Combining N-representability conditions on a budget: 6 electrons in 5 orbitals of the molecule CN(C)[SiH3]

The molecule C₂H₉NSi (SMILES CN(C)[SiH3], with its heavy atoms numbered from the left). Bond lengths in Å: N–C3 1.44; C3–H9 1.09. We keep 6 electrons in 5 localized RHF/6-31G* orbitals, and freeze the other 36. Filled in the mean field: 1 = σ(N–C3), 2 = σ(C3–H9), 3 = p(N). Empty: 4 = σ*(N–C3), 5 = σ*(C3–H9).

H = Σ h_pq E_pq + ½ Σ (pq|rs)(E_pq E_rs − δ_qr E_ps), where E_pq = a_p†a_q + b_p†b_q, and a and b annihilate up and down electrons. Our bounds are for this finite model, defined by these rounded integrals, with h_pq = h_qp, (pq|rs) = (qp|rs) = (rs|pq) and all others zero. Repulsion integrals under 6 were replaced by their mean field. All energies are in millihartree.
h11 = −3368, h22 = −2686, h33 = −2599, h44 = −2344, h55 = −1803, h12 = −143, h13 = 91, h14 = −136, h15 = −40, h23 = 15, h24 = 115, h25 = −239, h34 = 46, h35 = 2, h45 = 60
(11|11) = 755, (11|22) = 397, (11|33) = 525, (11|44) = 674, (11|55) = 406, (22|22) = 699, (22|33) = 268, (22|44) = 430, (22|55) = 640, (33|33) = 626, (33|44) = 494, (33|55) = 269, (44|44) = 664, (44|55) = 440, (55|55) = 639
(12|12) = 13, (13|13) = 41, (14|14) = 166, (15|15) = 14, (24|24) = 22, (25|25) = 157, (34|34) = 24, (45|45) = 24
(11|12) = 15, (11|13) = −8, (11|14) = 56, (11|24) = −34, (11|25) = 90, (11|34) = −14, (11|45) = −13, (22|12) = 16, (22|13) = −6, (22|14) = −86, (22|15) = 24, (22|24) = −10, (22|34) = −8, (22|35) = −6, (22|45) = −15, (33|12) = 6, (33|13) = −23, (33|14) = 131, (33|24) = −22, (33|25) = 35, (33|34) = −9, (33|35) = 10, (33|45) = −11, (44|12) = 11, (44|13) = −6, (44|14) = 25, (44|24) = −24, (44|25) = 104, (44|34) = −11, (55|12) = 9, (55|14) = −90, (55|15) = 17, (55|25) = −10, (55|34) = −8, (55|35) = −7, (55|45) = −7
(12|14) = −8, (12|15) = 11, (12|24) = −15, (12|25) = 8, (12|45) = −14, (13|14) = −6, (13|34) = 25, (14|25) = −37, (14|35) = 6, (14|45) = −6, (15|24) = −13, (15|45) = −17, (24|25) = −7, (24|45) = 19, (25|45) = 7

What is the best lower bound on the energy E of the lowest singlet that we can find, if the conditions that we add to P, Q and G may cost 600 in all? The variational 2-RDM (two-electron reduced density matrix) lower bound, or bootstrap, is a semidefinite program. Its unknowns are the one- and two-body moments (expectation values), and it minimizes ⟨H⟩ under conditions that the true state meets. The moments that it finds, the minimizer, need not be those of any state. They can be taken real, and averaged over spin rotations. We start with the sum rules ⟨N⟩ = 6, ⟨E_pq N⟩ = 6⟨E_pq⟩ and ⟨S²⟩ = 0, and with ⟨O†O⟩ ≥ 0 for every O that removes two electrons (the P condition), adds two (Q) or moves one (G).

For orbital 1, say, α1 = a1†a1, β1 = b1†b1, α1′ = 1 − α1, n1 = E11, m1 = 2 − n1, and z1 and d1 project on zero and double occupation. A configuration lists the number of electrons in each orbital. The upper bound comes from a truncated configuration-interaction (CI) trial state, here CISD (up to two electrons moved from 22200), at −10604.022. Its main configurations, with their weights rounded down, are 22200 98.4%, 20202 0.76%, 02220 0.66%, 11211 0.08%. We build several such states with the help of full CI, which is affordable here, and pick one with a small error. Full CI also guides the search, by showing how much is left to gain. Numbers are computed in floating point unless they are called proved. Proved bounds are rounded outwards. Unproved energies and gains can be off by 1 in their last digit, as we round them so that they add up. Working uses the printed numbers, an expectation value given without working uses the unrounded moments, and a 0 may be a small number rounded.

P, Q and G give −10605.282, which leaves a gap of 1.260. We show a few of the moments, rounded, in units of 10⁻⁴. We mostly pick ones that differ a lot from the trial state's, or that a test below depends on.
moment | meaning | trial state | minimizer
d4 | σ*(N–C3) doubly occupied | 70 | 76
z1 | σ(N–C3) empty | 67 | 73
m1m2 | holes in σ(N–C3) times holes in σ(C3–H9) | 9 | 32
m2n4 | holes in σ(C3–H9) times electrons in σ*(N–C3) | 12 | 36
m2n5 | holes in σ(C3–H9) times electrons in σ*(C3–H9) | 316 | 343
n4n5 | electrons in σ*(N–C3) times electrons in σ*(C3–H9) | 9 | 37
E52² | a pair from σ(C3–H9) to σ*(C3–H9) | −1739 | −1812
Against the trial state, the minimizer changes the terms of H that move no electrons by +1.72. Among the others, it saves most on moving a pair from σ(C3–H9) to σ*(C3–H9) (−1.15), then a pair from σ(N–C3) to σ*(N–C3) (−1.12).
With K = n4 + n5 electrons excited, ⟨K(K − 1)⟩/⟨K⟩ would be 1 for double excitations alone. It is 1.00 in the trial state and 1.19 in the minimizer, whose excitations come in larger bunches.

Erdahl's T1 condition is ⟨O†O + OO†⟩ ≥ 0 for any sum O of products of three annihilators. The three-body terms cancel. T2 is like T1, but for products of a creator followed by two annihilators. The negative eigenvalues of the whole T1 matrix, over spin orbitals, add up to −88 in those units, with most weight on products of the orbitals 245 (17%), 125 (15%), 145 (14%) and 124 (14%). Those of T2 add up to −548, led by 1†25 (7%), 4†25 (6%), 5†14 (6%) and 2†14 (6%).

To find the numbered tests, we scan thousands of simple inequalities at the minimizer, and pick a few that it breaks, favouring short ones with a large estimated gain.

(1) This tests the amplitude for moving two electrons from σ(C3–H9) and σ*(N–C3) to σ(N–C3) and σ*(C3–H9) with the T1 operators u = a2b4a5, v = a1a4b4 and w = a1a5b5, writing (u,v) for ⟨u†v + vu†⟩.
(u,u) = ⟨α2β4α5 + α2′β4′α5′⟩ = ⟨α2′ − α2′β4 − α2′α5 + β4α5⟩ = 87 − 10 − 87 + 10 = 0
(v,v) = ⟨α1α4β4 + α1′α4′β4′⟩ = ⟨α1′ − α1′α4 − α1′β4 + α4β4⟩ = 76 − 76 − 74 + 76 = 2
(w,w) = ⟨α1α5β5 + α1′α5′β5′⟩ = ⟨α1′ − α1′α5 − α1′β5 + α5β5⟩ = 76 − 8 − 9 + 85 = 144
(u,v) = ⟨−a2†a5†a4a1⟩ = 0
(u,w) = ⟨−a1†b5†b4a2⟩ = −24
(v,w) = ⟨a5†b5†b4a4⟩ = 21
For O = 6u − 3v + w, (O,O) = 36(0) + 9(2) + 144 − 36(0) + 12(−24) − 6(21) = −252, which is impossible. The trial state gives 24.3.

(2) This tests the amplitude for moving two electrons from σ(C3–H9) and σ*(N–C3) to σ(N–C3) and σ*(C3–H9) with the T2 operators u = b4†a1a4, v = b4†a2a5 and w = b5†a2a4.
(u,u) = ⟨α1α4β4′ + α1′α4′β4⟩ = ⟨α4 − α1′α4 + α1′β4 − α4β4⟩ = 78 − 76 + 74 − 76 = 0
(v,v) = ⟨α2β4′α5 + α2′β4α5′⟩ = ⟨α5 + α2′β4 − α2′α5 − β4α5⟩ = 87 + 10 − 87 − 10 = 0
(w,w) = ⟨α2α4β5′ + α2′α4′β5⟩ = ⟨α4 − α2′α4 + α2′β5 − α4β5⟩ = 78 − 8 + 85 − 10 = 145
(u,v) = ⟨a2†a5†a4a1⟩ = 0
(u,w) = ⟨−a1†b5†b4a2⟩ = −24
(v,w) = ⟨−a5†b5†b4a4⟩ = −21
For O = 5u + 3v + w, (O,O) = 25(0) + 9(0) + 145 + 30(0) + 10(−24) + 6(−21) = −221, which is impossible. The trial state gives 11.9.

(3) This tests the amplitude for moving two electrons from σ(C3–H9) and σ*(N–C3) to σ(N–C3) and σ*(C3–H9) with the T1 operators u = a1a4b5, v = a2a5b5 and w = a2a4b4.
(u,u) = ⟨α1α4β5 + α1′α4′β5′⟩ = ⟨α1′ − α1′α4 − α1′β5 + α4β5⟩ = 76 − 76 − 9 + 10 = 1
(v,v) = ⟨α2α5β5 + α2′α5′β5′⟩ = ⟨α2′ − α2′α5 − α2′β5 + α5β5⟩ = 87 − 87 − 85 + 85 = 0
(w,w) = ⟨α2α4β4 + α2′α4′β4′⟩ = ⟨α2′ − α2′α4 − α2′β4 + α4β4⟩ = 87 − 8 − 10 + 76 = 145
(u,v) = ⟨a2†a5†a4a1⟩ = 0
(u,w) = ⟨a1†b5†b4a2⟩ = 24
(v,w) = ⟨a5†b5†b4a4⟩ = 21
For O = 4u + 4v − w, (O,O) = 16(1) + 16(0) + 145 + 32(0) − 8(24) − 8(21) = −199, which is impossible. The trial state gives 14.

(4) This tests the amplitude for moving two electrons from σ(C3–H9) and σ*(N–C3) to σ(N–C3) and σ*(C3–H9) with the T2 operators u = b1†a1a4, v = b1†a2a5 and w = b2†a1a5.
(u,u) = ⟨α1β1′α4 + α1′β1α4′⟩ = ⟨α1′ − α1′β1′ − α1′α4 + β1′α4⟩ = 76 − 73 − 76 + 74 = 1
(v,v) = ⟨β1′α2α5 + β1α2′α5′⟩ = ⟨α2′ − β1′α2′ + β1′α5 − α2′α5⟩ = 87 − 9 + 9 − 87 = 0
(w,w) = ⟨α1β2′α5 + α1′β2α5′⟩ = ⟨α1′ − α1′β2′ − α1′α5 + β2′α5⟩ = 76 − 9 − 8 + 85 = 144
(u,v) = ⟨a2†a5†a4a1⟩ = 0
(u,w) = ⟨−a5†b1†b2a4⟩ = −24
(v,w) = ⟨−a2†b2†b1a1⟩ = −21
For O = 5u + 4v + w, (O,O) = 25(1) + 16(0) + 144 + 40(0) + 10(−24) + 8(−21) = −239, which is impossible. The trial state gives 16.6.

Braces limit O to some orbitals. Three sets in braces give the orbitals for each of O's three factors. Doublet or quartet limits O to that spin. We can ask that a few orbitals have a positive reduced density matrix, with only the electron numbers and spins that the other orbitals can complete. Its higher moments are new unknowns, shared with any other condition on those orbitals.
A condition's cost is its number of Lagrange multipliers: one for an equation or inequality, and r(r + 1)/2 for each spin block with r rows, which makes 1000 for P, Q and G. Its least eigenvalue is that of its matrix at the current minimizer, in the moments' units, with a row for each distinct product of operators. Its gain is the rise in the bound when we add it and solve again. A density matrix has a row for each allowed state. Higher moments are chosen to make the least eigenvalue as large as possible, even where kept conditions share them.
These are the candidates, each tried on its own. Some come from the tests. The others are of types drawn at random, with any orbitals picked from many choices for a large estimated gain, at this minimizer or at the one with another candidate added.
condition | cost | least eigenvalue | gain
(a) (2) alone | 1 | – | 0.716
(b) (3) with any coefficients | 6 | −6.0 | 0.370
(c) T2 on {3,5} | 39 | −0.10 | 0.000
(d) density matrix of {1,2,5} | 91 | −0.57 | 0.603
(e) doublet T1 on {1,2}{2,4,5}{2,4,5} | 120 | −9.0 | 0.779
(f) T1 on {1,5}{1,2,4}{2,4,5} | 181 | −9.0 | 0.801
(g) T1 on {1,2,3,4} | 220 | −3.1 | 0.189
(h) quartet T2 on {1,2,4,5} | 300 | −9.6 | 0.924

Do the gains add? We try some pairs.
conditions | cost | sum of their gains | gain together
(a) and (b) | 7 | 1.086 | 0.726
(a) and (c) | 40 | 0.716 | 0.716
(a) and (d) | 92 | 1.319 | 0.791
(a) and (g) | 221 | 0.905 | 0.760
(a) and (h) | 301 | 1.640 | 0.924
(b) and (e) | 126 | 1.149 | 0.779
(c) and (d) | 130 | 0.603 | 0.603
(c) and (e) | 159 | 0.779 | 0.782
(c) and (h) | 339 | 0.924 | 0.924
(d) and (e) | 211 | 1.382 | 0.834
(f) and (h) | 481 | 1.725 | 0.926
(g) and (h) | 520 | 1.113 | 0.927
Of these pairs, (f) and (h) overlap most, by 0.799. No pair gains much more than its parts.

These are all the combinations that fit the budget and leave no room for another candidate.
conditions | cost | sum of their gains | gain together
(a), (b), (c), (d), (e) and (f) | 438 | 3.269 | 0.850
(a), (b), (c), (d), (e) and (g) | 477 | 2.657 | 0.877
(a), (b), (c), (d), (e) and (h) | 557 | 3.392 | 0.932
(a), (b), (c), (d), (f) and (g) | 538 | 2.679 | 0.878
(a), (b), (c), (e), (f) and (g) | 567 | 2.855 | 0.873
(a), (b), (c), (f) and (h) | 527 | 2.811 | 0.926
(a), (b), (c), (g) and (h) | 566 | 2.199 | 0.927
(a), (b), (d), (f) and (h) | 579 | 3.414 | 0.932
We keep (a), (b), (c), (d), (e) and (h). Adding up the separate gains would have chosen (a), (b), (d), (f) and (h), and lost 0.000.

The gap is now 0.328. What is still wrong with the minimizer? The unit is now 10⁻⁵.
moment | meaning | trial state | minimizer
m2 | holes in σ(C3–H9) | 1643 | 1693
n4 | electrons in σ*(N–C3) | 1482 | 1532
n4n5 | electrons in σ*(N–C3) times electrons in σ*(C3–H9) | 87 | 134
E41² | a pair from σ(N–C3) to σ*(N–C3) | −16188 | −16475
E52² | a pair from σ(C3–H9) to σ*(C3–H9) | −17386 | −17686
Against the trial state, the minimizer changes the terms of H that move no electrons by +0.91. Among the others, it saves most on moving a pair from σ(N–C3) to σ*(N–C3) (−0.48), then a pair from σ(C3–H9) to σ*(C3–H9) (−0.47), then two electrons from σ(N–C3) and σ(C3–H9) to σ*(N–C3) and σ*(C3–H9) (−0.17).

The negative eigenvalues of T1 add up to −44, led by 145 (21%), 144 (14%), 255 (12%) and 125 (9%). Those of T2 add up to −377, led by 3†14 (6%), 1†14 (6%), 2†35 (6%) and 1†35 (5%).

T2′ extends T2 by letting each of its two squares add its own single annihilators, on any of the same orbitals, to O.
Leaving out each addition in turn would lose 0.000, 0.000, 0.000, 0.007, 0.000 and 0.088. So doublet T1 on {1,2}{2,4,5}{2,4,5}, for one, could now be dropped. For comparison, P, Q and G would leave 0.299 with all of T1 at a cost of 875, or 0.253 with all of T2′ at a cost of 10455.

For the conditions that we kept, the Lagrange multipliers write H as a constant plus terms with nonnegative expectation values (a sum-of-squares certificate, too long to print). Rounding them and the trial state, checking in exact arithmetic and rounding the result outwards proves −10604.351 ≤ E ≤ −10604.021.
Evaluating the certificate in the trial state shows where the remaining gap is, rounded so as to add up: 0.010 in P, 0.076 in Q, 0.205 in G, 0.018 in the density matrix of {1,2,5} and 0.019 in quartet T2 on {1,2,4,5}. The other conditions have under 0.001 each. Full CI gives −10604.274, so 0.252 of the gap is the trial state's own error.